Casimir inequalities for a spin-(1, ½, ½, ½, ½, ½) Heisenberg strip with six sites, one square and one pendant spin per cell

Each cell n ∈ ℤ has spins aₙ, bₙ, cₙ, dₙ, fₙ and gₙ of lengths 1, ½, ½, ½, ½ and ½ (ħ = 1), and

H = Σₙ [aₙ·bₙ + aₙ·cₙ + bₙ·dₙ + cₙ·dₙ + dₙ·fₙ + dₙ·gₙ + gₙ·aₙ₊₁].

Bound the ground-state energy per cell, e, in exact rationals by adding angular momenta.

Bounds and percentage ranges are rounded outwards (lower ends down, upper ends up), but a fraction's decimal after ≈ is rounded to the nearest. The gap and percentages come from the printed bounds.

Averaged over n, let x = ⟨aₙ·bₙ + aₙ·cₙ⟩/2, y = ⟨bₙ·dₙ + cₙ·dₙ⟩/2, z = ⟨dₙ·fₙ⟩, u = ⟨dₙ·gₙ⟩ and v = ⟨gₙ·aₙ₊₁⟩, so that e = 2x + 2y + z + u + v. A block here is two groups of spins, with one coupling inside each and one between them. The pairs in a group of total length A add up to [A(A + 1) − Σs(s + 1)]/2, and groups of lengths A ≥ B have a scalar product in [−B(A + 1), AB]. A block's lowest level, averaged over its images under the lattice's symmetries, is a linear inequality on the means, and a linear program combines these.

Single bonds give x ≥ −1, y ≥ −3/4, z ≥ −3/4, u ≥ −3/4 and v ≥ −1, so e ≥ −2 − 3/2 − 3/4 − 3/4 − 1 = −6.

Blocks of three spins:
- b₁·(a₁ + d₁) ≥ −½×(3/2 + 1), so x + y ≥ −5/4 (the last optimum had −7/4).
- g₁·(d₁ + a₂) ≥ −½×(3/2 + 1), so u + v ≥ −5/4 (was −7/4).
Then e = 2(x + y) + z + (u + v) ≥ −5/2 − 3/4 − 5/4 = −9/2 = −4.5. An optimal point is x = −1, y = −1/4, z = −3/4, u = −1/4, v = −1.

Blocks of four spins:
- a₂·(g₁ + b₂ + c₂) ≥ −1×(3/2 + 1), so 2x + v ≥ −5/2 (was −3).
- d₁·(b₁ + c₁ + f₁) ≥ −½×(3/2 + 1), so 2y + z ≥ −5/4.
- d₁·(c₁ + f₁ + g₁) ≥ −½×(3/2 + 1), so y + z + u ≥ −5/4.
Then e = (2/3)(x + y) + (2/3)(2x + v) + (1/3)(2y + z) + (2/3)(y + z + u) + (1/3)(u + v) ≥ −5/6 − 5/3 − 5/12 − 5/6 − 5/12 = −25/6 ≈ −4.1667. An optimal point is x = −5/6, y = −5/12, z = −5/12, u = −5/12, v = −5/6.

Blocks of five spins:
- d₁·(b₁ + c₁ + f₁ + g₁) ≥ −½×(2 + 1), so 2y + z + u ≥ −3/2 (was −5/3).
Then e = (2x + v) + (2y + z + u) ≥ −5/2 − 3/2 = −4. An optimal point is x = −3/4, y = −1/4, z = −3/4, u = −1/4, v = −1. Such blocks of six gain nothing in x, y, z, u and v alone.

All two-group blocks of up to six among seven consecutive spins (ordered a₁, b₁, c₁, d₁, f₁, g₁, a₂, …), with 27 unknowns, stay at −4.

From above, take products of blocks in which two groups at full length are coupled to their least total spin. The projection theorem gives the moments, and a bond between blocks has their product. Periods of 1 and 2 cells were searched.
- Single spins, repeated every cell: point a₁, d₁ up and b₁, c₁, f₁, g₁ down. Then x = −1/2, y = −1/4, z = −1/4, u = −1/4 and v = −1/2, so e ≤ −5/2 = −2.5.
- Pairs, repeated every two cells: couple a₂ with b₂ to total spin ½, pointing up, so that ⟨a₂·b₂⟩ = −1, ⟨aᶻ₂⟩ = 2/3 and ⟨bᶻ₂⟩ = −1/6; likewise a₃ with g₂, pointing up; couple d₂ with f₂ to a singlet, so that ⟨d₂·f₂⟩ = −3/4; point d₁ up and b₁, c₁, f₁, g₁, c₂ down. Then x = (−3×1/3 − 1)/4 = −1/2, y = (−2×1/4 + 2×0)/4 = −1/8, z = (−1/4 − 3/4)/2 = −1/2, u = (−1/4 + 0)/2 = −1/8 and v = (−1/3 − 1)/2 = −2/3, so e ≤ −61/24 ≈ −2.5417.
- Up to five spins, repeated every cell: couple g₁ + b₂ + c₂ (spin 3/2) with a₂ + d₂ (spin 3/2) to a singlet, so that, for example, ⟨g₁·a₂⟩ = −5/6 and ⟨g₁·d₂⟩ = −5/12; point f₁ up. Then x = −5/6, y = −5/12, z = 0, u = 0 and v = −5/6, so e ≤ −10/3 ≈ −3.3333.

Numerically, locally translation-invariant density matrices on 10 spins certify e ≥ −3.805 (1 s for the best cluster tried), and a matrix-product state of bond dimension 32 certifies e ≤ −3.772 (0.7 s). The gap between the rational bounds −4 and −10/3 is 0.667, about 18% of |e| ≈ 3.772. By the numerical bounds, the rational lower bound's own error is 29 to 35% of that gap.

The matrix-product state has x = −0.7978, y = −0.3305, z = −0.4546, u = −0.2416 and v = −0.8194 (uncertified). Its excess over −4 is the sum of each inequality's slack times its multiplier:

inequality | slack | multiplier | product
2x + v ≥ −5/2 | 0.0850 | 1 | 0.0850
2y + z + u ≥ −3/2 | 0.1428 | 1 | 0.1428

These products, from the rounded means, add up to 0.2278.

With coupling J on the v bonds, e = 2x + 2y + z + u + Jv. The inequalities above give:

J | optimal x, y, z, u, v | e ≥
0 to 1 | −1, −1/4, −1/4, −3/4, −1/2 | −7/2 − (1/2)J
1 to 4 | −3/4, −1/4, −3/4, −1/4, −1 | −3 − J